Blume–Capel model on the compressed body-centred tetragonal lattice, with J₁, J₂, h and D

The infinite compressed body-centred tetragonal lattice consists of the integer points (x, y, z) with all three coordinates even or all odd, with metric R² = 2x² + 2y² + z². Each site has a spin S = 0 or ±1, and H = Σ J SᵢSⱼ + Σ D Sᵢ² − Σ h Sᵢ, counting each pair once, with couplings labelled by symmetry class.

class | R² | example | pairs per site
1 | 4 | (0,0,0) to (0,0,2) | 1
2 | 5 | (0,0,0) to (1,1,1) | 4

Bound the ground-state energy per site, E₀, for (J₁, J₂, h, D) = (2, 1, 6, 3), (4, 4, 15, 9), (3, −1, 2, 3) and (10, 1, 15, 7).

With spatial averages M = ⟨S⟩, Q = ⟨S²⟩ and C = ⟨SᵢSⱼ⟩, the energy per site is E = J₁C₁ + 4J₂C₂ − hM + DQ. An inequality that holds in every state of a small cluster can be averaged over all the cluster's symmetry images. That makes it a linear constraint on these moments in any configuration, periodic or not. Below, a, b, c, … are the values on a cluster's sites, in order, and brackets give the classes of their pairs. Each step adds a constraint that the last optimum violates, and minimizes E again. The steps were picked from a wider search, with the final certificate known.

For (2, 1, 6, 3), E = −6M + 3Q + 2C₁ + 4C₂. Term by term, E ≥ −12 at the moments (M, Q, C₁, C₂) = (1, 0, −1, −1).
On the site a (0,0,0), the integer N = a has ⟨N⟩ = M and ⟨N²⟩ = Q, so N(N−1) ≥ 0 gives L₁ = −M + Q ≥ 0. It was −1 at the last optimum; now linear programming gives E ≥ −9 at (1, 1, −1, −1).
On (0,0,0), (1,1,1) [in class 2], (a+b)(a+b−1) ≥ 0 gives L₂ = −M + Q + C₂ ≥ 0. It was −1; now E ≥ −5 at (1, 1, −1, 0).
On (0,0,0), (0,0,2) [in class 1], (a+b)(a+b−1) ≥ 0 gives L₃ = −M + Q + C₁ ≥ 0. It was −1; now E ≥ −3 at (1, 1, 0, 0).
On the sites of L₃, −a − b + ab ≥ −1 in all 3² states, so L₄ = 1 − 2M + C₁ ≥ 0. It was −1, but (0, 1, −1, −1) still reaches −3.
On the triangle a (0,0,0), b (1,1,1), c (0,0,2) [ac in class 1; ab, bc in 2], (a+b+c)(a+b+c−1) ≥ 0 gives L₅ = −3M + 3Q + 2C₁ + 4C₂ ≥ 0. It was −3; now E ≥ −9/5 at (3/5, 1, 1/5, −2/5).
On the sites of L₅, (a+b+c−1)(a+b+c−2) ≥ 0 gives L₆ = 2 − 9M + 3Q + 2C₁ + 4C₂ ≥ 0. It was −8/5; now E ≥ −1 at (1/3, 1/3, 0, 0).
The certificate is E + 1 = (1/2)L₅ + (1/2)L₆, in which no term is negative. From above, a search of periodic cells suggests S = −1 where z ≡ 0 mod 3; otherwise S = +1 (3-site cell). Per cell SᵢSⱼ sums to −1 over 3 and −4 over 12 pairs, and the moments are (1/3, 1, −1/3, −1/3), so E₀ = −1.
Relative to the ordering energy (a uniformly random configuration’s energy minus this one’s), 2 + 1 = 3, the gap went 367%, 267%, 133%, 67%, 67%, 27%, 0, and dropping one constraint reopens it to 50% (L₅) or 27% (L₆). The simpler choice of S = +1 where x − z ≡ 0 mod 4; otherwise S = 0 (2-site cell) has moments (1/2, 1/2, 0, 1/4), so the certificate's nonzero term is L₅ = 1, and it lies (1/2)·1 = 1/2 above the lower bound.

For (4, 4, 15, 9), E = −15M + 9Q + 4C₁ + 16C₂. With L₁ to L₆, E ≥ −16/3 at (1/3, 1, 1/3, −2/3).
On the sites of L₂, −a − b + ab ≥ −1 in all 3² states, so L₇ = 1 − 2M + C₂ ≥ 0. It was −1/3; now E ≥ −5 at (0, 1, 1/2, −1).
On the sites of L₅, (a+2b+c)(a+2b+c−1) ≥ 0 gives L₈ = −2M + 3Q + C₁ + 4C₂ ≥ 0. It was −1/2; now E ≥ −4 at (1/4, 3/4, 1/4, −1/2).
On the sites of L₅, −a − 2b − c + 2b² + 2ab + ac + 2bc ≥ −1 in all 3³ states, so L₉ = 1 − 4M + 2Q + C₁ + 4C₂ ≥ 0. It was −1/4; now E ≥ −16/5 at (1/5, 3/5, 1/5, −2/5).
The certificate is E + 16/5 = (4/5)L₂ + (1/5)L₅ + (2/5)L₈ + (16/5)L₉. Take S = −1 where z ≡ 0 mod 5; S = +1 for 1, 4; otherwise S = 0 (5-site cell). Per cell SᵢSⱼ sums to 1 over 5 and −8 over 20 pairs, which matches the optimum, so E₀ = −16/5.
Relative to the ordering energy, 6 + 16/5 = 46/5, the gap went 23%, 20%, 8.7%, 0, and dropping one constraint reopens it to 1.4% (L₂), 0.79% (L₅), 3.3% (L₈) or 8.7% (L₉). For general couplings the multipliers are (4h + 8D − 4J₁ − 28J₂)/5 on L₂, (4J₁ − 12J₂ + h + 2D)/5 on L₅, (16J₂ − 2J₁ − 3h − D)/5 on L₈ and (8J₂ + h − J₁ − 3D)/5 on L₉. Varying h alone, the proof holds for 14 ≤ h ≤ 47/3. Below 14 the structure is beaten by S = −1 where x ≡ 0 mod 2; otherwise S = +1 (2-site cell), with moments (0, 1, 1, −1).

For (3, −1, 2, 3), E = −2M + 3Q + 3C₁ − 4C₂. With L₁ to L₉, E ≥ −5 at (−1, 0, −1, 1).
On the sites of L₃, (a+b)(a+b+1) ≥ 0 gives L₁₀ = M + Q + C₁ ≥ 0. It was −2; now E ≥ −4 at (0, 0, 0, 1).
On the sites of L₅, (a−b+c)(a−b+c−1) ≥ 0 gives L₁₁ = −M + 3Q + 2C₁ − 4C₂ ≥ 0. It was −4; now E ≥ −1 at (0, 1, −1, 1/4).
On the sites of L₅, (2a−b+2c)(2a−b+2c−1) ≥ 0 gives L₁₂ = −3M + 9Q + 8C₁ − 8C₂ ≥ 0. It was −1; now E ≥ −6/7 at (1/7, 1, −5/7, 5/14).
On a (0,0,−2), b (1,1,−1), c (0,0,0), d (1,1,1), e (0,0,2), add these lines, whose means follow the arrows:
  −2(a + e) − 3c → −7M
  2c² + a² + b² + d² + e² → 6Q
  3(ac + ce) + 2bd → 8C₁
  −2(ab + de) − 3(bc + cd) → −10C₂
Over 3⁵ states the least sum is −3, so L₁₃ = 3 − 7M + 6Q + 8C₁ − 10C₂ ≥ 0. It was −9/7; now E ≥ −3/5 at (1/5, 3/5, −2/5, 1/5).
The certificate is E + 3/5 = (3/10)L₁₁ + (1/10)L₁₂ + (1/5)L₁₃. Take S = −1 where z ≡ 0 mod 5; S = +1 for 2, 3; otherwise S = 0 (5-site cell). Per cell SᵢSⱼ sums to −2 over 5 and 4 over 20 pairs, which matches the optimum, so E₀ = −3/5.
Relative to the ordering energy, 2 + 3/5 = 13/5, the gap went 169%, 131%, 15%, 9.9%, 0, and dropping one constraint reopens it to 22% (L₁₁), 2.6% (L₁₂) or 9.9% (L₁₃). The simpler choice of S = +1 where x − z ≡ 0 mod 4; otherwise S = 0 (2-site cell) has moments (1/2, 1/2, 0, 1/4), so the certificate's nonzero term is L₁₂ = 1, and it lies (1/10)·1 = 1/10 above the lower bound.

For (10, 1, 15, 7), E = −15M + 7Q + 10C₁ + 4C₂. With L₁ to L₁₃, E ≥ −4 at (1/3, 2/3, −1/3, −1/12).
On a (1,1,−3), b (0,0,−2), c (1,1,−1), d (0,0,0), e (1,1,1), f (0,0,2), g (1,1,3), k (0,0,4), add:
  −2(a + b + g + k) − 7(c + d + e + f) → −36M
  4(c² + f²) + 3(d² + e²) + b² + g² → 16Q
  6(ce + df) + 4(ac + fk) + 2(bd + eg) → 24C₁
  4de + 3(bc + fg) + 2(ab + cd + ef + gk) → 18C₂
Over 3⁸ states the least sum is −10, so L₁₄ = 5 − 18M + 8Q + 12C₁ + 9C₂ ≥ 0. It was −5/12; now E ≥ −123/32 at (23/64, 41/64, −9/32, −1/32).
On a cluster of 8 sites, optimized weights (not listed), checked on all 3⁸ states, give L₁₅ = 5 − 23M + 11Q + 14C₁ + 11C₂ ≥ 0. It was −1/2; now E ≥ −59/16 at (7/32, 25/32, −9/16, −1/16).
The certificate is E + 59/16 = (49/16)L₃ + (29/16)L₄ + (1/16)L₁₄ + (5/16)L₁₅. Take S = −1 where z ≡ 0 mod 4; S = 0 for 3; otherwise S = +1 (4-site cell). Per cell SᵢSⱼ sums to −2 over 4 and 0 over 16 pairs, and the moments are (1/4, 3/4, −1/2, 0), so −59/16 ≤ E₀ ≤ −7/2. The gap, (1/16)·(1/2) + (5/16)·(1/2) = 3/16, comes from L₁₄ = 1/2 and L₁₅ = 1/2. The search did not close it.
Relative to the ordering energy, 14/3 + 7/2 = 49/6, the gap went 6.1%, 4.2%, 2.3%, and dropping one constraint widens it to 7.6% (L₃), 11% (L₄), 2.8% (L₁₄) or 4.2% (L₁₅). The simpler choice of S = +1 where x − z ≡ 0 mod 4; otherwise S = 0 (2-site cell) has moments (1/2, 1/2, 0, 1/4), so the certificate's nonzero terms are L₁₄ = 9/4 and L₁₅ = 7/4, and it lies (1/16)·(9/4) + (5/16)·(7/4) = 11/16 above the lower bound.

The searches whose results were kept took 1 s.